Ground-state bootstrap of two coupled Kerr oscillators with one-photon driving

Bosonic modes a and b have, with no cut-off on the number of quanta,
  H = a†²a² − 3a†a − 0.25(a† + a) + b†²b² − 3b†b − 0.25(b† + b) − 2(a†b + b†a) + 2(a†b† + ab).
Bound its lowest eigenvalue E₀ on both sides.

Bounds, including derived ones, are rounded outwards (lower ones down, upper ones up). Widths and growth factors come from the printed numbers, and keep two significant digits.

Means are taken in a ground state, averaged over (a, b) → (b, a) and complex conjugation, so they are real. The equations of motion are
  [a, H] = 2a†a² − 3a + 2b† − 2b − 0.25
  [b, H] = 2b†b² + 2a† − 2a − 3b − 0.25
Stationarity, ⟨[O, H]⟩ = 0, gives
  O = a: 2⟨a†a²⟩ − 3⟨a⟩ − 0.25 = 0
  O = a²: 4⟨a†a³⟩ − 4⟨a²⟩ − 4⟨ab⟩ + 4⟨b†a⟩ − 0.5⟨a⟩ = 0
  O = ab: 2⟨a†a²b⟩ + 2⟨b†ab²⟩ − 2⟨a²⟩ + 2⟨a†a⟩ − 6⟨ab⟩ − 2⟨b²⟩ + 2⟨b†b⟩ − 0.25⟨a⟩ − 0.25⟨b⟩ + 2 = 0
  O = b: 2⟨b†b²⟩ − 3⟨b⟩ − 0.25 = 0
No operator lowers the ground energy, so ⟨O†[H, O]⟩ ≥ 0:
  O = a: −2⟨a†²a²⟩ + 3⟨a†a⟩ − 2⟨ab⟩ + 2⟨b†a⟩ + 0.25⟨a⟩ ≥ 0
  O = a†: 2⟨a†²a²⟩ + ⟨a†a⟩ + 2⟨ab⟩ − 2⟨b†a⟩ − 0.25⟨a⟩ − 3 ≥ 0
  O = a†a: −2⟨ab⟩ + 2⟨b†a⟩ + 0.25⟨a⟩ ≥ 0
  O = a†b: 2⟨a†²b†a²b⟩ − 2⟨a†b†²ab²⟩ − 2⟨a†a²b⟩ + 2⟨a†b†a²⟩ + 4⟨a†b†ab⟩ + 2⟨b†ab²⟩ − 2⟨b†²ab⟩ − 2⟨b†²b²⟩ + 0.25⟨a†ab⟩ − 0.25⟨b†ab⟩ − 4⟨ab⟩ + 2⟨b†a⟩ + 0.25⟨b⟩ ≥ 0

By themselves, squares O†O with O above degree 2 add nothing, since their leading terms can't cancel. They count in the rows that impose both ⟨O†O⟩ ≥ 0 and ⟨O†[H, O]⟩ ≥ 0. The table has the least and greatest ⟨H⟩ that the constraints allow, for all O up to a degree, from exactly checked semidefinite duals. The width between them is relative to 2.71, the best upper bound's gain over the best coherent state, whose energy is about −24.531.

constraints | free moments | lower | upper | width | seconds
squares only | 21 | −27.43 | none | — | 0.03
both, degree 2 | 29 | −27.42 | −10.04 | 6.4 | 0.09
both, degree 3 | 66 | −27.259 | −24.87 | 0.88 | 0.6
both, degree 4 | 123 | −27.23779 | −27.218 | 0.0073 | 5
both, degree 5 | 204 | −27.23765700 | −27.237618 | 1.4×10⁻⁵ | 45

A trial state with 30 oscillator states a mode gives E₀ ≤ −27.23765669. With constraints left out at degree 4, each bound's distance from the opposite end of the best interval, [−27.23765700, −27.23765669], grows by the factor in brackets:

restriction | lower | upper
O above degree 2 only annihilates | −27.35 (×840) | −14.55 (×650)
O above degree 2 has at most one creation operator | −27.265 (×210) | −24.38 (×150)
no O above degree 2 mixes modes | −27.251 (×100) | −22.80 (×230)
⟨O†[H, O]⟩ ≥ 0 only to degree 3, stationarity kept | −27.23781 (×1.2) | −27.208 (×1.5)
⟨O†O⟩ only to degree 3 | −27.2437 (×45) | −27.07 (×8.5)

With ⟨H⟩ at most the trial state's energy, the constraints bound other means, beside uncertified values.

mean of | certified at degree 4 | an optimum with squares only
a†a | [3.76913, 3.76960] | 3.78
a†²a² | [12.1749, 12.1776] | 12.09
a† + a | [0.12656, 0.12706] | 0.14
a†² + a² | [−6.40185, −6.40109] | −6.38
a†b + b†a | [7.1219, 7.1231] | 7.13
a†b† + ab | [−7.33325, −7.33241] | −7.31
a†b†ab | [14.3887, 14.3916] | 14.36

The best coherent state, rounded to a = 0.1 + 1.9i and b = 0.1 + 1.9i, gives E₀ ≤ −24.491. The ratio ⟨a†²a²⟩/⟨a†a⟩² is in [0.8567, 0.8572], so the number distribution is narrower than Poisson's. The covariance of a†a and b†b is positive, in [0.1788, 0.1853].